Three lower bounds compared for a linear-plus-quartic potential on the line

(a) A particle on the line has H = −d²/dx² + V with V = x⁴/5 − |x|/2 (ħ²/2m = 1). E₀ is its lowest energy among odd states. Bound E₀ by a solvable potential, by a factorization and by Temple's inequality.
(b) As in (a), with V = 2x⁴ − |x|/2.

Bounds are rounded outwards (lower ones down, upper ones up), and energy variances are rounded up. Gaps, percentages and ratios of misses come from the rounded numbers as printed.

(a) Writing ψ = xf(|x|) makes f a radial function in 3 dimensions, with ∇²f = f″ + 2f′/x and weight x². Below, x stands for |x|.

The harmonic potential V₀ = 4x²/9 has levels eₙ = (2/3)(4n + 3). Since
  V − V₀ + 5/6 = x⁴/5 − 4x²/9 − x/2 + 5/6 = (1/5)(x² − 13/8)² + (37/180)(x − 45/37)² + 41/35520 ≥ 0
min–max gives E₀ ≥ 2 − 5/6 = 7/6.

For real W(x), integrating ‖f′ + Wf‖² by parts gives H = A†A + U, with A = d/dx + W and U = V + div W − W², where div W = W′ + 2W/x (it is enough to treat f that vanish near x = 0). As A†A ≥ 0, E₀ ≥ inf U, and a number lies under U if the difference can be written with no negative term. With W = bx² + a, U = (1/5 − b²)x⁴ − 2abx² + (4b − 1/2)x − a² + 2a/x, and inf U is largest near a = 0.353 and b = 0.441. For W = 13x²/30 + 11/30,
  div W = 26x/15 + 11/(15x) and W² = 169x⁴/900 + 143x²/450 + 121/900
  U = 11x⁴/900 − 143x²/450 + 37x/30 − 121/900 + 11/(15x)
  x(U − 38/25) = 11x⁵/900 − 143x³/450 + 37x²/30 − 1489x/900 + 11/15 = (x − 1)²[(11/900)x(x − 2)² + (11/150)(x − 9/4)² + 17/480] + (6/25)(x − 7/6)² ≥ 0
so E₀ ≥ 38/25 = 1.52.

Let E₁ be the next level in this sector. The harmonic potential V₀ = x² has levels eₙ = 4n + 3. Since
  V − V₀ + 83/40 = x⁴/5 − x² − x/2 + 83/40 = (1/5)(x² − 17/6)² + (2/15)(x − 15/8)² + 1/1440 ≥ 0
min–max gives E₁ ≥ 7 − 83/40 = 197/40 > 19/4. If E₁ ≥ ρ, then (H − E₀)(H − ρ) ≥ 0, so a state of mean energy η < ρ and variance σ² gives Temple's bounds η − σ²/(ρ − η) ≤ E₀ ≤ η.

For f = (1 + 2x)φ with φ = e^(−2x), (H − 2)f = (2x⁵/5 + x⁴/5 − x² − 25x/2 + 10)φ. Averaging over the normalized φ², ⟨xⁿ⁺¹⟩/⟨xⁿ⟩ = (n + 3)/4, so ⟨x⟩ = 3/4, ⟨x²⟩ = 3/4, ⟨x³⟩ = 15/16, ⟨x⁴⟩ = 45/32, ⟨x⁵⟩ = 315/128, ⟨x⁶⟩ = 315/64, ⟨x⁷⟩ = 2835/256, ⟨x⁸⟩ = 14175/512, ⟨x⁹⟩ = 155925/2048 and ⟨x¹⁰⟩ = 467775/2048. Then
  ‖f‖² = ⟨4x² + 4x + 1⟩ = 3 + 3 + 1 = 7
  (f, (H − 2)f) = ⟨4x⁶/5 + 4x⁵/5 + x⁴/5 − 2x³ − 26x² + 15x/2 + 10⟩ = 63/16 + 63/32 + 9/32 − 15/8 − 39/2 + 45/8 + 10 = 7/16
  ‖(H − 2)f‖² = ⟨4x¹⁰/25 + 4x⁹/25 + x⁸/25 − 4x⁷/5 − 52x⁶/5 + 3x⁵ + 5x⁴ + 25x³ + 545x²/4 − 250x + 100⟩ = 18711/512 + 6237/512 + 567/512 − 567/64 − 819/16 + 945/128 + 225/32 + 375/16 + 1635/16 − 375/2 + 100 = 21671/512
so η = 2 + (7/16)/7 = 33/16 and σ² = (21671/512)/7 − (1/16)² < 6.05. Thus E₀ ≥ 33/16 − 6.05/(19/4 − 33/16) = −649/3440 > −0.19.

So 1.52 ≤ E₀ ≤ 2.07, a gap of 28% of the height above the bottom of the well (1.95). Numerically (uncertified) E₀ ≈ 1.633. On the same scale the lower bounds 1.16, 1.52 and −0.19 miss it by 24%, 5.8% and 93%, and the upper by 22%. Here the factorization comes 0.473/0.113 ≈ 4.2 times closer than the solvable potential.

(b) The harmonic potential V₀ = 25x²/9 has levels eₙ = (5/3)(4n + 3). Since
  V − V₀ + 17/12 = 2x⁴ − 25x²/9 − x/2 + 17/12 = 2(x² − 3/4)² + (2/9)(x − 9/8)² + 1/96 ≥ 0
min–max gives E₀ ≥ 5 − 17/12 = 43/12.

With W = kx² + bx + a, U = (2 − k²)x⁴ − 2bkx³ − (2ak + b²)x² + (−2ab + 4k − 1/2)x + 3b − a² + 2a/x, and inf U is largest near a = 0.177, b = 0.802 and k = 1.02. For W = x² + 5x/6 + 1/6,
  div W = 4x + 5/2 + 1/(3x) and W² = x⁴ + 5x³/3 + 37x²/36 + 5x/18 + 1/36
  U = x⁴ − 5x³/3 − 37x²/36 + 29x/9 + 89/36 + 1/(3x)
  x(U − 69/16) = x⁵ − 5x⁴/3 − 37x³/36 + 29x²/9 − 265x/144 + 1/3 = (x − 9/8)²[(x − 1/2)²(x + 7/12) + (x − 1/3)² + 31x/2187 + 25/3888] + 689x³/139968 + 17x²/6912 ≥ 0
so E₀ ≥ 69/16 > 4.31.

The harmonic potential V₀ = 4x² has levels eₙ = 2(4n + 3). Since
  V − V₀ + 21/8 = 2x⁴ − 4x² − x/2 + 21/8 = x(x − 1)²(2x + 4) + 2(x − 9/8)² + 3/32 ≥ 0
min–max gives E₁ ≥ 14 − 21/8 = 91/8.

For f = (1 + 3x)φ with φ = e^(−3x), (H − 5)f = (6x⁵ + 2x⁴ − 3x²/2 − 85x/2 + 22)φ. Averaging over the normalized φ², ⟨xⁿ⁺¹⟩/⟨xⁿ⟩ = (n + 3)/6, so ⟨x⟩ = 1/2, ⟨x²⟩ = 1/3, ⟨x³⟩ = 5/18, ⟨x⁴⟩ = 5/18, ⟨x⁵⟩ = 35/108, ⟨x⁶⟩ = 35/81, ⟨x⁷⟩ = 35/54, ⟨x⁸⟩ = 175/162, ⟨x⁹⟩ = 1925/972 and ⟨x¹⁰⟩ = 1925/486. Then
  ‖f‖² = ⟨9x² + 6x + 1⟩ = 3 + 3 + 1 = 7
  (f, (H − 5)f) = ⟨18x⁶ + 12x⁵ + 2x⁴ − 9x³/2 − 129x² + 47x/2 + 22⟩ = 70/9 + 35/9 + 5/9 − 5/4 − 43 + 47/4 + 22 = 31/18
  ‖(H − 5)f‖² = ⟨36x¹⁰ + 24x⁹ + 4x⁸ − 18x⁷ − 516x⁶ + 94x⁵ + 361x⁴/4 + 255x³/2 + 6961x²/4 − 1870x + 484⟩ = 3850/27 + 3850/81 + 350/81 − 35/3 − 6020/27 + 1645/54 + 1805/72 + 425/12 + 6961/12 − 935 + 484 = 12949/72
so η = 5 + (31/18)/7 = 661/126 and σ² = (12949/72)/7 − (31/126)² < 25.7. Thus E₀ ≥ 661/126 − 25.7/(91/8 − 661/126) > 1.05.

So 4.31 ≤ E₀ ≤ 5.25, a gap of 21% of the height above the bottom of the well (4.54). Numerically (uncertified) E₀ ≈ 4.392. On the same scale the lower bounds 3.58, 4.31 and 1.05 miss it by 18%, 1.8% and 74%, and the upper by 19%. Here the factorization comes 0.812/0.082 ≈ 9.9 times closer than the solvable potential.